Pairing of 41 active electrons in shells of a spherical metal cluster: quasi-spin bounds

Above nine frozen levels, the model keeps four levels (3s, 2f, 1i, 3p) at ε = 0, 2, 2.2, 3 (in model units), with room for 1, 7, 13, 3 time-reversed pairs. Of the 41 electrons, one in 1i stays unpaired (seniority 1), and its fixed energy 2.2 is left out. With p_j pairs in level j, and S₊ = Σ S_j₊ creating a pair in any state,
H = 4 p₂ + 4.4 p₃ + 6 p₄ − G S₊S₋, G = 0.6.
Bound the lowest energy E in this sector.

Bounds are rounded outwards (lower ones down, upper ones up), and the terms that go into them to the safe side. Gaps come from the printed numbers, unless stated otherwise.

Blocking leaves Ω = 1, 7, 12, 3 places for 20 pairs. The levels are quasi-spins 1/2, 7/2, 6, 3/2, with S_j₊S_j₋ = p_j(Ω_j − p_j + 1). The Fermi sea p = (1, 7, 12, 0) gives E ≤ 80.8 − 0.6·(1·1 + 7·1 + 12·1) = 68.8. The total quasi-spin is ≤ 23/2, so its Casimir gives S₊S₋ ≤ 20·4 = 80 and E ≥ 80.8 − 0.6·80 = 32.8. The state φ that attains 80 fills each level to 20/23, and has energy (20/23)·98.8 − 48 ≤ 38.0.

Pair vibrations (RPA). Close the lowest three levels, with 20 pairs and energy 80.8. Let b = S_j₋/√Ω_j above and S_j₊/√Ω_j below. Then b†b is at most the number of excitations and [b, b†] ≤ 1, so Bogoliubov's sum of squares for true bosons, if stable, still bounds H from below. Give the bosons the coupling 0.045, and bound the other 0.555 of G by the Casimir. The modes solve
1/z + 7/(z − 4) + 12/(z − 4.4) + 3/(6 − z) = 1/0.045.
At z = 5.4 the left side is at most 0.2 + 5.0 + 12.0 + 5.0 < 1/0.045, so this chemical potential is stable, and the roots below that are ≤ 0.04, 4.12 and 5.4. Their shifts from the closed levels give the zero-point energy, so E ≥ 80.8 − (0.04 − 0) − (4.12 − 4) − (5.4 − 4.4) − 0.555·80 ≥ 35.24.

Two-level pieces. Write H as a sum of three pieces, each with one step of the spectrum and a share of G, so that E is at least the sum of their minima. With q pairs above level k, a piece is tridiagonal in q, for two quasi-spins that Perron–Frobenius makes maximal.
k | piece | quasi-spins | q | lowest ≥
1 | 4 q − 0.234 S₊S₋ | 1/2, 11 | 19 to 20 | 57.589
2 | 0.4 q − 0.084 S₊S₋ | 4, 15/2 | 12 to 15 | −1.552
3 | 1.6 q − 0.282 S₊S₋ | 10, 3/2 | 0 to 3 | −18.528
Piece 1 has diagonal (57.982, 65.96) and off-diagonal −0.234·(√60). Shifted by −57.589, its pivots are 0.393, 0.011 > 0.
Piece 2 has diagonal (0.096, 0.748, 1.736, 3.06) and off-diagonal −0.084·(√312, √392, √270). Shifted by 1.552, its pivots are 1.65, 0.964, 0.419, 0.068 > 0.
Piece 3 has diagonal (−5.64, −9.962, −13.156, −15.222) and off-diagonal −0.282·(√60, √152, √162). Shifted by 18.528, its pivots are 12.9, 8.20, 3.90, 0.00027 > 0.
Summing all three, E ≥ 37.509.

Schur complement. The state φ draws 20 of 23 places without replacement, so its energy variance is (20·3/22)·[452.32/23 − (98.8/23)²] ≤ 3.31. Orthogonal to φ the quasi-spin is ≤ 21/2, so S₊S₋ ≤ 19·3 and H ≥ 80.8 − 0.6·57 = 46.6. With φ's energy rounded down, the lower root of (37.913 − E)(46.6 − E) = 3.31 gives E ≥ 37.547.

Barta. No off-diagonal element of H is positive, so E is at least the least local energy Hψ/ψ of any ψ > 0. With the amplitude Π x_j^p_j on each placement of the 20 pairs, Hψ/ψ = Σ 2ε_j p_j − G[20 + (Σ p_j/x_j)(Σ (Ω_j − p_j) x_j)]. For x = 1, 0.7766, 0.7547, 0.667, the five lowest of the 16 fillings p and the highest are
(1, 7, 9, 3): 85.6 − 0.6·(20 + 26.43667·2.2641) ≥ 37.6868
(1, 7, 12, 0): 80.8 − 0.6·(20 + 25.91401·2.001) ≥ 37.6876
(1, 4, 12, 3): 86.8 − 0.6·(20 + 26.54877·2.3298) ≥ 37.6880
(1, 6, 10, 3): 86 − 0.6·(20 + 26.47404·2.286) ≥ 37.6882
(1, 5, 11, 3): 86.4 − 0.6·(20 + 26.5114·2.3079) ≥ 37.6886
(0, 7, 12, 1): 86.8 − 0.6·(20 + 26.41326·2.334) ≥ 37.8108
So E ≥ 37.6868.

The projected BCS state (S₁₊ + 0.78 S₂₊ + 0.75 S₃₊ + 0.67 S₄₊)²⁰|blocked⟩/20! has a squared norm of about 0.0271, the t²⁰ coefficient of (1 + t) (1 + 0.6084 t)⁷ (1 + 0.5625 t)¹² (1 + 0.4489 t)³. It has ⟨p⟩ ≈ 0.923, 6.14, 10.4, 2.52 and, from unrounded values, Σ 2ε_j⟨p_j⟩ ≤ 85.50867 and ⟨S₊S₋⟩ ≥ 79.68073, so E ≤ 85.50867 − 0.6·79.68073 ≤ 37.7003. Barta's least and greatest local energies Hψ/ψ for a converged ψ > 0 (16 components, 10 ms) give 37.6993 ≤ E ≤ 37.6994, with ⟨p⟩ ≈ 0.923, 6.13, 10.4, 2.51. That upper bound is a gain of 31.1006 on the sea, of which this projected state misses 0.0029%.

The column G = 0.6 gives the gap from each lower bound above to 37.6994, as a share of that gain. The other two use their own gains, and retuned, unrounded bounds.
method | G = 0.15 | G = 0.6 | G = 2.4 | time
Casimir | 95% | 16% | 3.6% | <1 ms
bosons | 21% | 7.9% | 1.9% | 50 ms
two-level pieces | 6.8% | 0.61% | 0.040% | 30 ms
Schur | 45% | 0.49% | 0.0057% | <1 ms
Barta | 1.9% | 0.041% | 0.0020% | 20 ms